Spectral gap of a quantum graph with eight vertices and 13 wires

The wires are AB, AC, AE, AG, BC, BD, BE, CD, CF, DE, EG, FG, FH of length 1. The Hamiltonian is −d²/dx², with ψ continuous and outgoing slopes that add up to zero at each vertex, so λ₁ = 0. Bound the gap λ₂. Does an extra wire raise it or lower it?

Bounds are rounded outwards (lower ones down, upper ones up). Percentages and ratios come from the printed bounds.

Cutting FH disconnects the graph, so rearrangement compares it only with an interval of the same length 13 (Nicaise): λ₂ ≥ π²/169 ≥ 0.0584.

From above, take ψ linear on each wire, with A = −1, B = −2, C = 0, D = −2, E = −2, F = 5, G = 1, H = 8.

wire | ℓ | ∫ψ′² | ∫ψ | ∫ψ²
AB | 1 | 1 | −3/2 | 7/3
AC | 1 | 1 | −1/2 | 1/3
AE | 1 | 1 | −3/2 | 7/3
AG | 1 | 4 | 0 | 1/3
BC | 1 | 4 | −1 | 4/3
BD | 1 | 0 | −2 | 4
BE | 1 | 0 | −2 | 4
CD | 1 | 4 | −1 | 4/3
CF | 1 | 25 | 5/2 | 25/3
DE | 1 | 0 | −2 | 4
EG | 1 | 9 | −1/2 | 1
FG | 1 | 16 | 3 | 31/3
FH | 1 | 9 | 13/2 | 43
all | 13 | 74 | 0 | 248/3

Its mean is zero, so λ₂ ≤ 74/(248/3) = 111/124 ≤ 0.8952.

On all such functions, ∫ψ′² − 0.87∫ψ² has the diagonal (2.84, 2.84, 2.84, 2.13, 2.84, 2.13, 2.13, 0.71) and the off-diagonals −1.145 for ℓ = 1. Of its pivots 2.84, 2.38, 1.29, −1.27, 13.4, 2.03, 2.24, 0.024, one is negative, so these functions' gap exceeds 0.87. The rest of a general ψ vanishes at the vertices, adds its energy without a cross term, and costs at least π². By Cauchy–Schwarz, 1/λ₂ ≤ 1/0.87 + 1/π², so λ₂ ≥ 0.7995. Dividing the wires into equal elements, the same two arguments give:

length | nodes | lower | upper | width/upper | time
1 | 8 | 0.815 | 0.890 | 8.4% | 7 ms
1/2 | 21 | 0.827 | 0.845 | 2.1% | 2 ms
1/4 | 47 | 0.8294 | 0.8339 | 0.54% | 3 ms
1/8 | 99 | 0.8300 | 0.8312 | 0.14% | 8 ms

On a wire of length ℓ, a solution of energy k² is fixed by its end values, which allows an exact count. The number of levels below k² is Σ⌊kℓ/π⌋ plus the number of negative Gaussian pivots of the vertex matrix with diagonal Σ cot kℓ and off-diagonals −1/sin kℓ.

Here every kℓ is below π, so only the pivots count.

k | pivots, A to H | count
0.91117 | 3.10, 2.59, 1.36, −1.66, 13.5, 2.21, 2.40, 1.8×10⁻⁵ | 1
0.91118 | 3.10, 2.59, 1.36, −1.66, 13.5, 2.21, 2.40, −1.1×10⁻⁵ | 2

The count alone gives 0.830230 ≤ λ₂ ≤ 0.830249, and its lower bound is 14 times the first one.

An extra wire adds both a connection and some length. The same count is repeated for four of the 28 pairs of vertices, starting where the trial ψ differs most.

added | ℓ | trial ψ at its vertices | new λ₂ ≥ | new λ₂ ≤ | change of midpoint
BH | 1 | −2, 8 | 1.3307 | 1.3308 | +60%
BH | 3 | −2, 8 | 0.59094 | 0.59095 | −29%
BH | 8 | −2, 8 | 0.16949 | 0.16950 | −80%
GH | 1 | 1, 8 | 0.83209 | 0.83210 | +0.22%
GH | 3 | 1, 8 | 0.45903 | 0.45904 | −45%
GH | 8 | 1, 8 | 0.15555 | 0.15556 | −81%
AG | 1 | −1, 1 | 0.86296 | 0.86297 | +3.9%
AG | 3 | −1, 1 | 0.82605 | 0.82607 | −0.50%
AG | 8 | −1, 1 | 0.19951 | 0.19952 | −76%
CG | 1 | 0, 1 | 0.83674 | 0.83675 | +0.78%
CG | 3 | 0, 1 | 0.80755 | 0.80756 | −2.7%
CG | 8 | 0, 1 | 0.20601 | 0.20602 | −75%

Among these, the largest rise is 60%, for BH of length 1, and the largest fall is 81%, for GH of length 8.